Lattice gas on the ruby lattice, with V₁, V₂ and W

The infinite ruby lattice has sites (−1,−1), (2,−1), (1,1), (3,1), (−1,2), (1,3), repeated with periods (5,0) and (0,5), with metric R² = x² + xy + y². Each site has an occupation n = 0 or 1, and H = Σ V nᵢnⱼ + Σ W nᵢnⱼnₖ, counting each pair once, with couplings labelled by symmetry class. W acts on every image of the equilateral triangle (1,1), (3,1), (1,3) (1/3 per site).

class | R² | example | pairs per site
1 | 3 | (2,−1) to (1,1) | 1
2 | 4 | (1,1) to (3,1) | 1

Bound the least energy per site E₀ at each density θ from 0 to 1, for (V₁, V₂, W) = (4, 1, 1), (−10, 4, −3), (10, −5, −1), (−10, 2, −3) and (10, 3, −3).

With spatial averages θ = ⟨n⟩, P = ⟨nᵢnⱼ⟩ and T = ⟨nᵢnⱼnₖ⟩, the energy per site is E = V₁P₁ + V₂P₂ + (1/3)WT. An inequality that holds in every state of a small cluster can be averaged over all the cluster's symmetry images. That makes it a linear constraint on these moments in any configuration, periodic or not. Below, a, b, c, … are the values on a cluster's sites, in order, and brackets give the classes of their pairs. Coexisting domains of two structures attain the chord between their points (θ, E). Kanamori's method proves a chord to be E₀ by writing E minus the chord as a sum of nonnegative terms.

For (4, 1, 1), E = 4P₁ + P₂ + (1/3)T. A search of periodic cells suggests these structures, with moments (θ, P₁, P₂, T):
I: the empty lattice; (0, 0, 0, 0); E = 0
II: particles only where x + y ≡ 2, 3 mod 5 (6-site cell); (1/3, 0, 0, 0); E = 0
III: particles only where y ≡ 1, 4, 7, 8 mod 10 (12-site cell); (1/2, 0, 1/6, 0); E = 1/6
IV: vacancies only where x ≡ 2, 3 mod 5 (6-site cell); (2/3, 1/3, 1/3, 0); E = 5/3
V: the full lattice; (1, 1, 1, 1); E = 16/3

Chord I–II is exact, as E = 4P₁ + P₂ + (1/3)T ≥ 0.
On the equilateral triangle a (1,1), b (3,1), c (1,3) [all pairs in class 2], the integer N = a+b+c has ⟨N⟩ = 3θ and ⟨N²⟩ = 3θ + 6P₂, so (N−1)(N−2) ≥ 0 gives L₁ = 1 − 3θ + 3P₂ ≥ 0.
Chord II–III is exact, as E − (θ − 1/3) = (1/3)L₁ + 4P₁ + (1/3)T ≥ 0.
On (2,−1), (1,1) [in class 1], L₂ = ⟨(1−a)(1−b)⟩ = 1 − 2θ + P₁ ≥ 0.
Chord III–IV is exact, as E − (9θ − 13/3) = (1/3)L₁ + 4L₂ + (1/3)T ≥ 0.
On (1,1), (3,1) [in class 2], L₃ = ⟨(1−a)(1−b)⟩ = 1 − 2θ + P₂ ≥ 0.
On the equilateral triangle a (1,1), b (3,1), c (1,3) [all pairs in class 2; abc in T], ⟨a(1−b)(1−c) + b(1−a)(1−c) + c(1−a)(1−b)⟩ = 3θ − 6P₂ + 3T, so L₄ = θ − 2P₂ + T ≥ 0.
Chord IV–V is exact, as E − (11θ − 17/3) = 4L₂ + (5/3)L₃ + (1/3)L₄ ≥ 0.

So at chemical potential μ the ground state has θ = 1/3 for 0 < μ < 1, θ = 1/2 for 1 < μ < 9 and θ = 2/3 for 9 < μ < 11. A linear program at fixed θ also bounds E₀, starting from the range that the one-site moment leaves each term alone (Fréchet's inequalities). The table gives its bound at the θ of II, III and IV as larger clusters are admitted, and the worst gap there, relative to the 9/8 by which III beats a random arrangement with the same θ, which has E = 31/24.

θ | 1/3 | 1/2 | 2/3 | gap
each term alone (Fréchet) | 0 | 0 | 5/3 | 15%
plus L on ≤ 3 sites | 0 | 1/6 | 5/3 | 0

For (−10, 4, −3), E = −10P₁ + 4P₂ − T. The candidates are:
I: θ = 0, E = 0
VI: particles only where x − y ≡ 0 mod 3 (18-site cell); (1/3, 1/3, 0, 0); E = −10/3
VII: vacancies only where x − y ≡ 0 mod 3 (18-site cell); (2/3, 2/3, 1/3, 0); E = −16/3
V: θ = 1, E = −7

On the sites of L₂, L₅ = ⟨a(1−b)⟩ = θ − P₁ ≥ 0.
On the sites of L₄, ⟨ab(1−c) + ac(1−b) + bc(1−a)⟩ = 3P₂ − 3T, so L₆ = P₂ − T ≥ 0.
Chord I–VI is exact, as E + 10θ = 10L₅ + L₆ + 3P₂ ≥ 0.
On the sites of L₄, L₇ = ⟨(1−a)(1−b)(1−c)⟩ = 1 − 3θ + 3P₂ − T ≥ 0.
Chord VI–VII is exact, as E − (−6θ − 4/3) = (1/3)L₁ + 10L₅ + L₇ ≥ 0.
Chord VII–V is exact, as E − (−5θ − 2) = L₃ + 10L₅ + L₇ ≥ 0.
So θ = 1/3 for −10 < μ < −6 and θ = 2/3 for −6 < μ < −5.

For (10, −5, −1), E = 10P₁ − 5P₂ − (1/3)T. The candidates are:
I: θ = 0, E = 0
VIII: particles only where x ≡ 1, 3 mod 5 (6-site cell); (1/2, 0, 1/2, 1/2); E = −8/3
V: θ = 1, E = 14/3

Chord I–VIII is exact, as E + (16/3)θ = (16/3)L₄ + (17/3)L₆ + 10P₁ ≥ 0.
Chord VIII–V is exact, as E − ((44/3)θ − 10) = 10L₂ + (16/3)L₄ + (17/3)L₆ ≥ 0.
So θ = 1/2 for −16/3 < μ < 44/3.

For (−10, 2, −3), E = −10P₁ + 2P₂ − T. The candidates are:
I: θ = 0, E = 0
VI: θ = 1/3, E = −10/3
V: θ = 1, E = −9

Chord I–VI is exact, as E + 10θ = 10L₅ + L₆ + P₂ ≥ 0.
Chord VI–V is exact, as E − (−(17/2)θ − 1/2) = 10L₅ + (1/2)L₆ + (1/2)L₇ ≥ 0.
So θ = 1/3 for −10 < μ < −17/2. At θ = 1/3 the linear program's bound, with Fréchet's inequalities always kept, drops from −10/3 to −31/9 without L₆. No other single L matters there.

For (10, 3, −3), E = 10P₁ + 3P₂ − T. The candidates are:
I: θ = 0, E = 0
II: θ = 1/3, E = 0
III: θ = 1/2, E = 1/2
V: θ = 1, E = 12

Chord I–II is exact, as E = L₆ + 10P₁ + 2P₂ ≥ 0.
Chord II–III is exact, as E − (3θ − 1) = L₇ + 10P₁ ≥ 0.
Chord III–V is exact, as E − (23θ − 11) = 10L₂ + L₇ ≥ 0.
So θ = 1/3 for 0 < μ < 3 and θ = 1/2 for 3 < μ < 23. At θ = 1/2 the linear program's bound drops from 1/2 to 1/3 without L₇. No other single L matters there.

The searches whose results were kept took 0.3 s.